Squares of spin sums for a Heisenberg magnet on a graph of seven sites and eleven bonds

Site i has spin sᵢ and spin vector Sᵢ (ħ = 1). Enclose the lowest eigenvalue E₀ of
  (a) H = S₁·S₂ + S₁·S₃ + S₂·S₄ + S₂·S₅ + S₃·S₄ + S₃·S₅ + S₃·S₆ + S₃·S₇ + S₄·S₆ + S₅·S₇ + S₆·S₇, with all spins 7/2
  (b) H = 3S₁·S₂ + 4S₁·S₃ + 2S₂·S₄ + 2S₂·S₅ + 2S₃·S₄ + 4S₃·S₅ + 2S₃·S₆ + 4S₃·S₇ + 4S₄·S₆ + 2S₅·S₇ + 3S₆·S₇, with all spins 3/2

Bounds are rounded outwards (lower ones down, upper ones up). Percentages come from the rounded numbers as printed, and those for product states are rounded up.

(a) Each Sᵢ² is a number, so any diagonal may be added to the matrix of couplings. The diagonal (2, 3, 3, 2, 2, 3/2, 3/2) makes it positive semidefinite:
  2H + 2S₁² + 3S₂² + 3S₃² + 2S₄² + 2S₅² + (3/2)S₆² + (3/2)S₇² = (1/2)(2S₁ + S₂ + S₃)² + (1/2)(S₂ + S₃ + 2S₄ + S₆)² + (1/2)(S₂ + S₃ + 2S₅ + S₇)² + (1/4)(−S₂ + S₃ + 2S₆ + 2S₇)² + (5/4)(S₂ − S₃)².
So E₀ ≥ −[2·(63/4) + 3·(63/4) + 3·(63/4) + 2·(63/4) + 2·(63/4) + (3/2)·(63/4) + (3/2)·(63/4)]/2 = −945/8 = −118.125. Not every square can vanish:
  (2S₁ + S₂ + S₃)² ≥ 7. With A = S₁ and B = S₂ + S₃ it equals 2(A + B)² + 2A² − B², which is least when A + B, A and B have the spins 5/2, 7/2 and 6.
  (S₂ + S₃ + 2S₄ + S₆)² ≥ 27/4. With A = S₂ + S₃ + S₆ and B = S₄ it equals 2(A + B)² − A² + 2B², which is least when the spins are 3, 13/2 and 7/2.
  (S₂ + S₃ + 2S₅ + S₇)² ≥ 27/4. With A = S₂ + S₃ + S₇ and B = S₅ it equals 2(A + B)² − A² + 2B², which is least when the spins are 3, 13/2 and 7/2.
  (S₂ − S₃)² ≥ 7. With A = S₂ and B = S₃ it equals −(A + B)² + 2A² + 2B², which is least when the spins are 7, 7/2 and 7/2.
This adds [(1/2)·7 + (1/2)·(27/4) + (1/2)·(27/4) + (5/4)·7]/2, and E₀ ≥ −869/8 = −108.625.

For an upper bound, take coherent spins in a plane, with sites 1 to 7 at 0°, 180°, 180°, 30°, 330°, 270°, 90°. Each bond gives its coupling times sᵢsⱼ times a cosine. Leaving out any zeros, ⟨H⟩ = (49/4)·(−1) + (49/4)·(−1) + (49/4)·(−√3/2) + (49/4)·(−√3/2) + (49/4)·(−√3/2) + (49/4)·(−√3/2) + (49/4)·(−1/2) + (49/4)·(−1/2) + (49/4)·(−1) = −49 − 49√3/2 ≤ −91.4352. For classical vectors of lengths sᵢ the same identity gives H ≥ −735/8, so no product state is more than 0.5% deeper.

To do better, take the state with
  S₁ + S₄ + S₅ (spin 21/2) and S₂ + S₃ (spin 7) coupled to spin 7/2 up, with scalar product −161/2 and ⟨S₁ᶻ⟩ = ⟨S₄ᶻ⟩ = ⟨S₅ᶻ⟩ = 161/54, ⟨S₂ᶻ⟩ = ⟨S₃ᶻ⟩ = −49/18
  the singlet S₆·S₇ = −63/4
In a group of sites at its largest spin p, Sᵢ acts as sᵢ/p times the group's spin, and an inner bond gives sᵢsⱼ. The moments follow from a rule: if spins p and q are coupled to total spin S with Sᶻ = S, the first has the mean z component [S(S+1) + p(p+1) − q(q+1)]/(2S + 2). A bond between separate factors of the state gives ⟨Sᵢᶻ⟩⟨Sⱼᶻ⟩. This gives ⟨H⟩ = −161/12 − 161/12 − 161/12 − 161/12 − 161/12 − 161/12 − 63/4 = −385/4 = −96.25.

Hence −108.625 ≤ E₀ ≤ −96.25, a gap of 13% of the trial energy's depth below the spectrum's mean (at 0).

(b) The diagonal (7, 7, 12, 8, 4, 5, 5) makes the couplings positive semidefinite:
  2H + 7S₁² + 7S₂² + 12S₃² + 8S₄² + 4S₅² + 5S₆² + 5S₇² = (1/7)(7S₁ + 3S₂ + 4S₃)² + (S₂ + 2S₃ + 2S₅ + S₇)² + (1/2)(S₂ + S₃ + 4S₄ + 2S₆)² + (1/3)(−S₂ + S₃ + 3S₆ + 3S₇)² + (163/42)(S₂ − S₃)² + (S₃ + S₇)².
So E₀ ≥ −[7·(15/4) + 7·(15/4) + 12·(15/4) + 8·(15/4) + 4·(15/4) + 5·(15/4) + 5·(15/4)]/2 = −90. Also
  (S₂ − S₃)² ≥ 3. With A = S₂ and B = S₃ it equals −(A + B)² + 2A² + 2B², which is least when the spins are 3, 3/2 and 3/2.
This adds [(163/42)·3]/2, and E₀ ≥ −2357/28 ≥ −84.1786.

For an upper bound, take coherent spins in a plane, with sites 1 to 7 at 0°, 180°, 180°, 0°, 0°, 180°, 0°. Then ⟨H⟩ = (27/4)·(−1) + 9·(−1) + (9/2)·(−1) + (9/2)·(−1) + (9/2)·(−1) + 9·(−1) + 9/2 + 9·(−1) + 9·(−1) + 9/2 + (27/4)·(−1) = −54. For classical vectors the same identity gives H ≥ −54, so this is a classical ground state.

To do better, take the state with
  S₂ + S₃ + S₆ (spin 9/2) and S₁ + S₄ + S₅ + S₇ (spin 6) coupled to spin 3/2 up, with scalar product −63/2 and ⟨S₁ᶻ⟩ = ⟨S₄ᶻ⟩ = ⟨S₅ᶻ⟩ = ⟨S₇ᶻ⟩ = 21/20, ⟨S₂ᶻ⟩ = ⟨S₃ᶻ⟩ = ⟨S₆ᶻ⟩ = −9/10
This gives ⟨H⟩ = 3·(−21/8) + 4·(−21/8) + 2·(−21/8) + 2·(−21/8) + 2·(−21/8) + 4·(−21/8) + 2·(9/4) + 4·(−21/8) + 4·(−21/8) + 2·(9/4) + 3·(−21/8) = −129/2 = −64.5.

Hence −84.1786 ≤ E₀ ≤ −64.5, a gap of 31% of the trial energy's depth below the spectrum's mean (at 0). Numerically (uncertified) E₀ ≈ −68.0430, so the lower bound has 82% of the slack.